The dipole polarizability of Hulthén's screened hydrogen atom (screening 1/5), in three dimensions

One particle moves in the 3D continuum with H = −½∇² + V and V = −(1/5)/(exp(r/5) − 1). The positive function ψ = [exp(−9r/10) − exp(−11r/10)]/r solves Hψ = Eψ with E = −81/200, and so is the ground state. For W = r cos θ, bound α = 2⟨Wψ|(H − E)⁻¹|Wψ⟩/⟨ψ|ψ⟩ from both sides, using only averages in ψ. Bounds are rounded outwards. Widths are taken from the printed bounds; other table entries, intermediate steps and diagnostics use unrounded values.

As an exception, percentages come from the printed numbers.

The density ψ² has ⟨r⟩ = 299/198, ⟨r²⟩ = 59701/19602, ⟨r³⟩ ≈ 7.69124 and ⟨r⁴⟩ ≈ 23.3464. With u = rψ′/ψ, ⟨u²⟩ = 599/200, ⟨u²r⟩ = 33167/4400 and ⟨u²r²⟩ ≈ 22.8046, and by parts ⟨2urᵏ⟩ = −(k + 3)⟨rᵏ⟩. The angular factor Y = cos θ has mean square 1/3, and −r²∇²Y = 2Y.

For a trial response Fψ, the energy above E is ½⟨|∇F|²⟩, so Hylleraas's principle reads α ≥ ⟨4FW − |∇F|²⟩. With F = f(r)Y this is (1/3)⟨4fr − f′² − 2f²/r²⟩. The best multiple of r gives Kirkwood's α ≥ (1/3)×(59701/9801)²/3 ≈ 4.122. Adding r² gives the matrix [3, 598/99; 598/99, 59701/3267] and source v = (6.09132, 15.3825), so f = 1.003 r + 0.5101 r² and α ≥ (1/3)×13.9585 ≈ 4.6528.

From above, take any flow J that carries the induced charge, −∇·(ψ²J) = 2ψ²W. Then ⟨4FW − |∇F|²⟩ = ⟨|J|² − |J − ∇F|²⟩, so α ≤ ⟨|J|²⟩ (Thomson's principle), with no need for a gap. For J = aY r̂ + br∇Y, any a(r) fixes 2b = 2r² + ra′ + (2 + 2u)a, and α ≤ (1/3)⟨a² + 2b²⟩. A purely angular flow gives α ≤ (2/3)⟨r⁴⟩ ≈ 15.57. For a = c, the bound is (1/6)[93.3857 − 2×(59701/3267)c + Bc²], with B = 4×(599/200) − 6 = 299/50. At c ≈ 3.056 it is α ≤ 6.258. Two terms have B = [299/50, 39701/3300; 39701/3300, 907979/27225] and the source 3v, so a = 0.9921 + 1.026 r and α ≤ 4.6530.

With n terms on each side (powers 1, 2, 3, 4, … in f, and one lower in a):
n | ms | α ≥ | α ≤ | width/α
1 | 2 | 4.12 | 6.26 | 46%
2 | 3 | 4.652842 | 4.652908 | 0.0014%
3 | 6 | 4.652852411 | 4.652852437 | 5.6×10⁻⁷%

Before rounding, the width is exactly ⟨|J − ∇F|²⟩. The flow accounts for 75% of it at n = 1 and 84% at n = 2. Kirkwood's value, 4.12268, is 11% too low. Read backwards with the last row, Unsöld's α ≤ 2⟨W²⟩/Δ limits the gap Δ from E to this channel's spectrum to at most 0.4364, which says less than the continuum's threshold, 81/200 above E.